Three quarks of masses 1, 3/2 and 15 with a Coulomb strength of 0.1

In the 3D continuum (ħ = 1), with no exchange symmetry imposed, H = p₁²/2 + p₂²/3 + p₃²/30 + Σ (rᵢⱼ − 1/(10rᵢⱼ)). Bound the lowest energy E at zero total momentum.

Final and intermediate bounds are rounded outwards (lower ones down, upper ones up), with their coefficients rounded in the safe direction. Gaps come from the printed numbers.

1. Sharing the kinetic energy. Each of these momenta is conjugate to its pair's separation, and is squared using p₁ + p₂ + p₃ = 0:
k₁₂ = 0.57p₁ − 0.43p₂, k₁₂² = 0.57p₁² + 0.43p₂² − 0.2451p₃²
k₁₃ = 0.8p₁ − p₃/5, k₁₃² = 0.8p₁² − 0.16p₂² + p₃²/5
k₂₃ = 2p₂/3 − p₃/3, k₂₃² = −2p₁²/9 + 2p₂²/3 + p₃²/3
The kinetic energy is at least 0.498k₁₂² + 0.342k₁₃² + 0.26k₂₃², term by term:
p₁²: 0.57·0.498 + 0.8·0.342 − (2/9)·0.26 ≤ 1/2
p₂²: 0.43·0.498 − 0.16·0.342 + (2/3)·0.26 ≤ 1/3
p₃²: −0.2451·0.498 + 0.2·0.342 + (1/3)·0.26 ≤ 1/30

2. The pairs. H is at least the sum of three pair Hamiltonians, each its ak² plus its potential. If φu > 0 and Q = r(h − ε)(φu)/φ ≥ 0, then h ≥ ε, by Barta's inequality. The polynomial u is the series solution of Q = 0, cut off and rounded down.
As 0.498 ≥ 1/2.01, pair 12 is at least h/2.01, with h = −∇² − 0.201/r + 2.01r.
ε = 3.40, φ = exp(−2.4r): Q = −ru″ − (2 − 4.8r)u′ + (4.599 − 9.16r + 2.01r²)u.
Then u = 1 + 2.29r + 2.06r² + 0.856r³ gives Q ≥ 0.019 + 0.00371r + 0.01154r² + 1.996r³ − 3.701r⁴ + 1.720r⁵ ≥ 0, as 3.701² ≤ 4·1.996·1.720.
As 0.342 ≥ 1/2.93, pair 13 is at least h/2.93, with h = −∇² − 0.293/r + 2.93r.
ε = 4.29, φ = exp(−2.8r): Q = −ru″ − (2 − 5.6r)u′ + (5.307 − 12.13r + 2.93r²)u.
Then u = 1 + 2.65r + 2.79r² + 1.40r³ gives Q ≥ 0.007 + 0.03355r + 0.04003r² + 4.871r³ − 8.808r⁴ + 4.102r⁵ ≥ 0, as 8.808² ≤ 4·4.871·4.102.
As 0.26 ≥ 1/3.85, pair 23 is at least h/3.85, with h = −∇² − 0.385/r + 3.85r.
ε = 5.07, φ = exp(−3.1r): Q = −ru″ − (2 − 6.2r)u′ + (5.815 − 14.68r + 3.85r²)u.
Then u = 1 + 2.90r + 3.36r² + 1.87r³ gives Q ≥ 0.015 + 0.0035r + 0.0404r² + 7.496r³ − 14.52r⁴ + 7.199r⁵ ≥ 0, as 14.52² ≤ 4·7.496·7.199.
So E ≥ 3.40/2.01 + 4.29/2.93 + 5.07/3.85 ≥ 4.472.

3. A Gaussian. Take ψ = exp(−(r₁₂² + 2r₁₃² + 3r₂₃²)/2), and read its coefficients as conductances, with Laplacian
L = [3, −1, −2; −1, 4, −3; −2, −3, 5].
With node 3 grounded, its inverse is [4, 1; 1, 3]/11.
The resistances Rᵢⱼ are 5 (12), 4 (13) and 3 (23), over 11. Each component of rᵢⱼ has the variance Rᵢⱼ/2, so ⟨r⟩ = 2√(R/π) and ⟨1/r⟩ = 2/√(πR), while ⟨pᵢ²⟩ = 3Lᵢᵢ/2. The kinetic energy is (3/4)(3 + 4/(3/2) + 5/15) = 9/2, Σ⟨1/r⟩ = 2√(11/π)·(1/√5 + 1/√4 + 1/√3) ≥ 5.7055, and Σ⟨r⟩ = 2(√5 + √4 + √3)/√(11π) ≤ 2.0305.

4. The upper bound. Stretching that state by t gives ⟨H⟩ ≤ 9/(2t²) + 2.0305t − 0.57055/t. At t = 1.6, E ≤ 4.651.

Result: 4.472 ≤ E ≤ 4.651. The gap is 10.2% of the trial state's kinetic energy, (9/2)/1.6² ≈ 1.76. Exact pair levels, which guided each ε, would give 4.614, and a basis of Gaussians gives 4.628 (both uncertified).

Second case. With no exchange symmetry imposed, H = p₁²/2 + p₂²/3 + p₃²/30 + Σ (rᵢⱼ − 1/(4rᵢⱼ)).

1. Sharing the kinetic energy.
k₁₂ = 0.58p₁ − 0.42p₂, k₁₂² = 0.58p₁² + 0.42p₂² − 0.2436p₃²
k₁₃ = 0.8p₁ − p₃/5, k₁₃² = 0.8p₁² − 0.16p₂² + p₃²/5
k₂₃ = 2p₂/3 − p₃/3, k₂₃² = −2p₁²/9 + 2p₂²/3 + p₃²/3
The kinetic energy is at least 0.501k₁₂² + 0.335k₁₃² + 0.264k₂₃², term by term:
p₁²: 0.58·0.501 + 0.8·0.335 − (2/9)·0.264 ≤ 1/2
p₂²: 0.42·0.501 − 0.16·0.335 + (2/3)·0.264 ≤ 1/3
p₃²: −0.2436·0.501 + 0.2·0.335 + (1/3)·0.264 ≤ 1/30

2. The pairs.
As 0.501 ≥ 1/2.00, pair 12 is at least h/2.00, with h = −∇² − 0.5/r + 2.00r.
ε = 3.08, φ = exp(−2.5r): Q = −ru″ − (2 − 5r)u′ + (4.5 − 9.33r + 2r²)u.
Then u = 1 + 2.25r + 2.007r² + 0.8424r³ gives Q ≥ 0.003r + 0.0002r² + 2.2014r³ − 3.8456r⁴ + 1.6848r⁵ ≥ 0, as 3.8456² ≤ 4·2.2014·1.6848.
As 0.335 ≥ 1/2.99, pair 13 is at least h/2.99, with h = −∇² − 0.7475/r + 2.99r.
ε = 3.79, φ = exp(−3r): Q = −ru″ − (2 − 6r)u′ + (5.2525 − 12.79r + 2.99r²)u.
Then u = 1 + 2.626r + 2.793r² + 1.465r³ gives Q ≥ 0.0005 + 0.001065r + 0.0096925r² + 6.1941r³ − 10.387r⁴ + 4.3803r⁵ ≥ 0, as 10.387² ≤ 4·6.1941·4.3803.
As 0.264 ≥ 1/3.79, pair 23 is at least h/3.79, with h = −∇² − 0.9475/r + 3.79r.
ε = 4.24, φ = exp(−3.2r): Q = −ru″ − (2 − 6.4r)u′ + (5.4525 − 14.48r + 3.79r²)u.
Then u = 1 + 2.726r + 2.971r² + 1.545r³ gives Q ≥ 0.0005 + 0.003915r + 0.0056975r² + 5.3995r³ − 11.112r⁴ + 5.8555r⁵ ≥ 0, as 11.112² ≤ 4·5.3995·5.8555.
So E ≥ 3.08/2.00 + 3.79/2.99 + 4.24/3.79 ≥ 3.926.

3. A Gaussian. Take ψ = exp(−(r₁₂² + 3r₁₃² + 4r₂₃²)/2), and read its coefficients as conductances, with Laplacian
L = [4, −1, −3; −1, 5, −4; −3, −4, 7].
With node 3 grounded, its inverse is [5, 1; 1, 4]/19.
The resistances Rᵢⱼ are 7 (12), 5 (13) and 4 (23), over 19. The kinetic energy is (3/4)(4 + 5/(3/2) + 7/15) = 5.85, Σ⟨1/r⟩ = 2√(19/π)·(1/√7 + 1/√5 + 1/√4) ≥ 6.5178, and Σ⟨r⟩ = 2(√7 + √5 + √4)/√(19π) ≤ 1.7815.

4. The upper bound. Stretching that state by t gives ⟨H⟩ ≤ 5.85/t² + 1.7815t − 1.6294/t. At t = 1.7, E ≤ 4.095.

Result: 3.926 ≤ E ≤ 4.095. The gap is 8.4% of the trial state's kinetic energy, 5.85/1.7² ≈ 2.02. Exact pair levels would give 4.035, and a basis of Gaussians gives 4.056 (both uncertified).